A spin glass with local fields on the square bilayer, repeating every 24 sites

The infinite square bilayer consists of the integer points (x, y, z) with z = 0 or 1, with metric R² = x² + y² + z². Spins σ = ±1 have H = −Σ J σσ′ − Σ η σ, with bonds on the pairs at R² = 1. The couplings have periods (4,0,0) and (0,3,0). A cell's sites are a (0,0,0), b (1,0,0), c (2,0,0), d (3,0,0), e (0,1,0), f (1,1,0), g (2,1,0), h (3,1,0), i (0,2,0), j (1,2,0), k (2,2,0), l (3,2,0), m (0,0,1), n (1,0,1), o (2,0,1), p (3,0,1), q (0,1,1), r (1,1,1), s (2,1,1), t (3,1,1), u (0,2,1), v (1,2,1), w (2,2,1), x (3,2,1). Two letters name a bond, which may cross into the next cell. Unless listed, J = 1 and η = 0.

Sample 1: J = −1 on bj, ei, gs, ht, il, op, sw, ux; η = −1 on c, e; η = 1 on b; η = −2 on o; η = 2 on f, i, p, w.
Sample 2: J = −1 on bj, ck, dl, eq, fg, gh, kw, qu, rs, vw; η = −1 on h; η = 1 on b, e, s, w; η = −2 on g, i, l, m, t, u; η = 2 on c, p, q, v.
Sample 3: J = −1 on ad, cd, dp, gs, il, pt, rs, sw; η = 1 on e, i, m, x; η = −2 on a, g, h; η = 2 on f.
Sample 4: J = −1 on ab, ck, co, dp, ei, jk, nr, op, pt, wx; η = −1 on h, v; η = −2 on b, f; η = 2 on n.

Bound each sample's ground-state energy per cell, E₀, over all configurations of the infinite lattice.

Per cell, E = −S + 2W, where S is the sum of the strengths |J| and |η|, and W is that sum over the broken (positive) terms. A loop with a negative product of J, or a path [a…b] with a negative product of J and its two end fields, must break one of these terms. If such loops and paths are weighted so that those through each term add to at most its strength, their total weight is at most W. Those tried here repeat no letter, paths have at most 6 terms, and loops must close in the infinite lattice.

Sample 1 has S = 73. Its shortest candidates have 3 terms ([bc], [ef], [ow]), and the best weights give W ≥ 3. Breaking bc, ef, ow in every cell would pay for these, but gives abji no break. Allowing up to 4, 5 terms (35, 84 candidates) gives 95/8, 12.
The certificate puts weight 1 on [bc], [ow], adli, bjvn, cdpo, ehtq, fgsr, stxw, [fei], [eabf], [iuxp], [onmp]. So E₀ ≥ −73 + 2·12 = −49.
Setting σ = +1 on the whole cell breaks bj, ei, gs, ht, il, op, sw, ux, c, e, o (a single letter is a field), so W = 12 and E₀ = −49. The shortest loops and paths proved 25% of W. A ground state can break terms with spare strength only at zero density, and here these are am, cg, ck, dh, fj, gh, gk, hl, ij, jk, kl, kw, lx, mq, mu, nr, os, pt, qr, qu, rv, uv, vw, w.

Sample 2 has S = 85. Its shortest candidates have 3 terms ([cg], [eh], [ei], [eq], [gh], [gs], [mp], [mq], [pt], [qt], [st], [uv], [vw]), and the best weights give W ≥ 9. Breaking mp, mq, uv, vw, e, g, t in every cell would pay for these, but gives abji no break. Allowing up to 4, 5, 6 terms (71, 252, 1059 candidates) gives 109/6, 113/6, 19.
The certificate puts weight 1 on [cg], [mq], [mp], [pt], fgkj; 1/2 on [ei], [eq], [gh], [gs], [qt], [st], [uv], [vw], abji, adli, bjvn, efrq, ghts, klxw, nosr, nowv, qrvu, qtxu, [cdh], [ijv], [uxw], [bfei], [bamu], [cdhl], bcosrf, cklxpo, dlhtxp, [umnrv]. So E₀ ≥ −85 + 2·19 = −47.
Setting σ = −1 only on g, i, j, k, l, u breaks ai, cg, ei, eq, fj, gs, hl, jv, lx, mu, rs, uv, ux, vw, h, m, t, so W = 19 and E₀ = −47. The shortest loops and paths proved 47% of W. Strength is spare on ad, ae, am, bc, bn, ck, dp, eh, il, iu, kw, mn, op, ow, sw, i, l.

Sample 3 has S = 72. Its shortest candidates have 3 terms ([ae], [ai], [am], [eh], [fg]), and the best weights give W ≥ 4. Breaking ai, am, fg, e in every cell would pay for these, but gives adhe no break. Allowing up to 4, 5 terms (30, 74 candidates) gives 19/2, 11.
The certificate puts weight 1 on [am], adhe, cdlk, mptq, nosr, stxw, [aie], [fgh], [hlx], [fbcg], [gkji]. So E₀ ≥ −72 + 2·11 = −50.
Setting σ = −1 only on d, h, l, s, t breaks eh, gh, kl, lx, os, qt, tx, a, g, so W = 11 and E₀ = −50. The shortest loops and paths proved 36% of W.

Sample 4 has S = 68. Its shortest candidates have 3 terms ([bn], [nv]), and the best weights give W ≥ 2. Breaking bn, nv in every cell would pay for these, but gives abfe no break. Allowing up to 4, 5, 6 terms (23, 36, 236 candidates) gives 10, 10, 11.
The certificate puts weight 1 on [bn], [nv], abfe, cdlk, ehli, fgkj, mptq, nosr, stxw, adpxui, bcowvj. So E₀ ≥ −68 + 2·11 = −46.
Setting σ = +1 only on p breaks ab, ck, co, ei, jk, mp, nr, px, wx, n, so W = 11 and E₀ = −46. The shortest loops and paths proved 18% of W. Strength is spare on am, cg, dh, eq, fr, gh, gs, ht, ij, kw, lx, mn, mu, op, qr, qu, rv, uv, b, f, h.

All this took 3 s.